Choosing moments to bound the energy of a nine-site piece of the triangular lattice in the extended Hubbard model

The sites, with one orbital each, lie on a triangular grid:

   1   2   3   4
 5   6       7   8
           9

The 12 nearest-neighbour bonds are 1–2–3–4, 5–6, 7–8, 1–5, 1–6, 2–6, 3–7, 4–7, 4–8 and 7–9. The Hamiltonian is H = −t Σ hᵢⱼ + U Σ nᵢ↑nᵢ↓ + V Σ (nᵢ − 1)(nⱼ − 1), where hᵢⱼ = Σσ (c†ᵢσ cⱼσ + h.c.) hops along a bond. Here t = −1, U = 4 and V = 2 on the bonds, so energies are in units of |t|.

E₀ is the lowest energy of this finite lattice model with seven electrons. Which of 11 families of constraints raise a lower bound on it most cheaply?

Bounds are rounded outwards (lower ones down, upper ones up). Unless stated otherwise, gaps and percentages come from the printed numbers.

The one-electron levels are −2.053, −1.513, −1.233, −1, −0.424, 0.301, 0.576, 2.476 and 2.871, so seven free electrons leave an open shell, with one in the orbital at −1, at a total of −10.60. With the interaction, the best determinant found gives E₀ ≤ −8.573, and a Lanczos vector of spin 1/2 over 10,584 determinants gives E₀ ≤ −9.094. Their difference, 0.521, serves as the correlation energy.

A ground state chosen with total Sᶻ = ½ makes the matrix ⟨A†B⟩ positive semidefinite for A, B in any list of operators, and has ⟨A†(Σnᵢ − 7)⟩ = ⟨A†(Sᶻ − ½)⟩ = 0, so the least ⟨H⟩ under these conditions is a lower bound. The first list has 1, cᵢσ, nᵢ, nᵢ↑nᵢ↓, cᵢ↑cᵢ↓, the spins Sᵢ and their adjoints. Averaging over the symmetry (1↔6) leaves 398 unknown moments, and the bound is −12.910. No state has the optimal moments found. They make site 2 empty, single and double with probabilities p₀ = 0.605, p₁ = 0.000 and p₂ = 0.395, for which Cauchy–Schwarz limits √(⟨h₁₂⟩² + ⟨h₂₃⟩² + ⟨h₂₆⟩²) to √(8p₁)(√p₀ + √p₂) = 0.00, yet they have √(0.914² + 0.905² + 0.914²) = 1.58.

At site 1 the equations of motion are
  [c₁↑, H] = c₂↑ + c₅↑ + c₆↑ + 4n₁↓c₁↑ + φc₁↑,
  [n₁↓c₁↑, H] = 4n₁↓c₁↑ + φn₁↓c₁↑ + (n₁↓c₂↑ − S⁻₁c₂↓ + c†₂↓c₁↑c₁↓) + (n₁↓c₅↑ − S⁻₁c₅↓ + c†₅↓c₁↑c₁↓) + (n₁↓c₆↑ − S⁻₁c₆↓ + c†₆↓c₁↑c₁↓),
where φ = 2(n₂ − 1) + 2(n₅ − 1) + 2(n₆ − 1) is the potential of the other sites.
They suggest some of these 11 candidates, each taken together with adjoints, spin-rotated images and i ↔ j:
- Hubbard operators: nᵢ↓cᵢ↑ on the 9 sites
- hops: Σσ c†ᵢσ cⱼσ on the 12 bonds
- singlet pairs: cᵢ↑cⱼ↓ − cᵢ↓cⱼ↑ on the 12 bonds
- spin-dressed electrons: Sᶻᵢcⱼ↑ + S⁻ᵢcⱼ↓ on the 12 bonds
- charge-dressed electrons: nᵢcⱼ↑ on the 12 bonds
- spin-3/2 operators: S⁺ᵢcⱼ↓ on the 12 bonds
- spin twists: Sᵢ×Sⱼ on the 12 bonds
- distant spin dressings: Sᶻᵢcₖ↑ + S⁻ᵢcₖ↓ on the 9 pairs i, k two bonds apart
- distant charge dressings: nᵢcₖ↑ on the 9 pairs i, k two bonds apart
- two-site density matrices: ρ ⪰ 0 on the 12 bonds
- three-site density matrices: ρ ⪰ 0 on the 15 connected triples

Each round tries every candidate left. The table gives the share of the remaining gap that it closes, and in brackets the moments that it adds. Of those that close at least 2% and a third of the round's largest share, the best per added moment is kept. A row ends when its family is kept, and too large means over 3500 moments. We stop after six rounds. Figures for sets whose bounds aren't printed use unrounded values.

candidate | round 1 | round 2 | round 3 | round 4 | round 5 | round 6
Hubbard operators | 14% (172) | 8% (114) | 9% (114) | 19% (334)
hops | 37% (316) | 27% (278)
singlet pairs | 2% (130) | 1% (111) | 3% (91) | 12% (82) | 13% (82) | 7% (82)
spin-dressed electrons | 1% (649) | 3% (591) | 34% (543)
charge-dressed electrons | 46% (604) | 31% (546) | 23% (508) | 39% (946) | 54% (1130)
spin-3/2 operators | 0.2% (947) | 0.4% (898) | 21% (850) | 9% (1077) | 6% (1261) | too large
spin twists | <0.1% (149) | <0.1% (149) | 4% (255) | 0.2% (210) | 0.4% (192) | 0.2% (174)
distant spin dressings | 0.3% (480) | <0.1% (480) | 7% (472) | 5% (1032) | 7% (1099) | too large
distant charge dressings | 38% (450) | 31% (450) | 22% (413) | 25% (949) | 38% (1053) | too large
two-site density matrices | 32% (58)
three-site density matrices | 63% (2113) | 46% (2055) | 55% (1933) | 50% (1724) | 47% (1586) | too large

round | added | moments | largest block | seconds for the kept set | E₀ ≥ | gap/correlation energy
1 | two-site density matrices | 456 | 23 | 0.2 | −11.686 | 498%
2 | hops | 734 | 42 | 0.5 | −10.992 | 364%
3 | spin-dressed electrons | 1277 | 42 | 1.6 | −10.353 | 242%
4 | Hubbard operators | 1611 | 42 | 2.7 | −10.117 | 196%
5 | charge-dressed electrons | 2741 | 54 | 6.6 | −9.566 | 91%
6 | singlet pairs | 2823 | 54 | 10 | −9.535 | 85%

The spin-dressed electrons work together with the hops: they raise the bound by 0.065 in round 2, but by 0.639 in round 3. Once the charge-dressed electrons are in, the gain from singlet pairs falls from 0.137 to 0.031. Leaving one family out of the final set multiplies its gap by 1.01 (two-site density matrices), 1.20 (hops), 1.86 (spin-dressed electrons), 1.47 (Hubbard operators), 2.0 (charge-dressed electrons) and 1.07 (singlet pairs).

Here are some uncertified moments of the optima found, beside the symmetry-averaged trial state's. Some spin correlations are left out.

moment | round 1 | round 2 | round 6 | trial state
⟨n₁⟩ | 0.923 | 0.931 | 0.869 | 0.848
⟨n₂⟩ | 0.769 | 0.794 | 0.887 | 0.880
⟨n₃⟩ | 0.643 | 0.660 | 0.614 | 0.610
⟨n₄⟩ | 0.872 | 0.868 | 0.907 | 0.968
⟨n₅⟩ | 0.667 | 0.664 | 0.690 | 0.686
⟨n₇⟩ | 1.318 | 1.295 | 1.353 | 1.386
⟨n₈⟩ | 0.480 | 0.472 | 0.466 | 0.418
⟨n₁↑n₁↓⟩ | 0.097 | 0.102 | 0.092 | 0.085
⟨n₂↑n₂↓⟩ | 0.200 | 0.137 | 0.157 | 0.157
⟨n₃↑n₃↓⟩ | 0.139 | 0.105 | 0.059 | 0.049
⟨n₄↑n₄↓⟩ | 0.027 | 0.060 | 0.124 | 0.168
⟨n₅↑n₅↓⟩ | 0.041 | 0.014 | 0.028 | 0.033
⟨n₇↑n₇↓⟩ | 0.506 | 0.451 | 0.457 | 0.470
⟨n₈↑n₈↓⟩ | 0.017 | 0.004 | 0.010 | 0.010
⟨h₁₂⟩ | −0.902 | −0.911 | −0.832 | −0.872
⟨h₁₅⟩ | −0.922 | −0.875 | −0.797 | −0.834
⟨h₁₆⟩ | −0.468 | −0.599 | −0.438 | −0.304
⟨h₂₃⟩ | −0.887 | −0.843 | −0.943 | −0.934
⟨h₃₄⟩ | −0.995 | −0.949 | −0.865 | −0.979
⟨h₃₇⟩ | −0.741 | −0.817 | −0.607 | −0.511
⟨h₄₇⟩ | −0.714 | −0.711 | −0.692 | −0.768
⟨S₁·S₂⟩ | – | – | −0.099 | −0.107
⟨S₁·S₅⟩ | – | – | −0.083 | −0.085
⟨S₁·S₆⟩ | – | – | 0.053 | 0.102
⟨S₂·S₃⟩ | – | – | −0.139 | −0.110
⟨S₃·S₄⟩ | – | – | −0.122 | −0.161
⟨S₃·S₇⟩ | – | – | −0.036 | −0.025

With the multipliers checked in interval arithmetic, the families kept give −9.535 ≤ E₀ ≤ −9.094. For other values of V, here is the bracket with the first list and Hubbard operators, and the share of it that one more family closes. Families that would need 1800 moments or more in the original model are left out.

V | 0 | 0.5 | 1 | 4
E₀ ≤ | −7.327 | −7.544 | −7.868 | −18.534
E₀ ≥ | −8.357 | −8.977 | −9.779 | −22.204
hops | 0% | 15% | 24% | 59%
singlet pairs | 0% | 0.1% | 0.2% | 7%
spin-dressed electrons | 72% | 42% | 23% | 10%
charge-dressed electrons | 36% | 55% | 66% | 94%
spin-3/2 operators | 2% | 1% | 1% | 1%
spin twists | 0% | 0% | 0% | 0%
distant spin dressings | 12% | 7% | 4% | 2%
distant charge dressings | 4% | 25% | 39% | 69%
two-site density matrices | 31% | 36% | 33% | 50%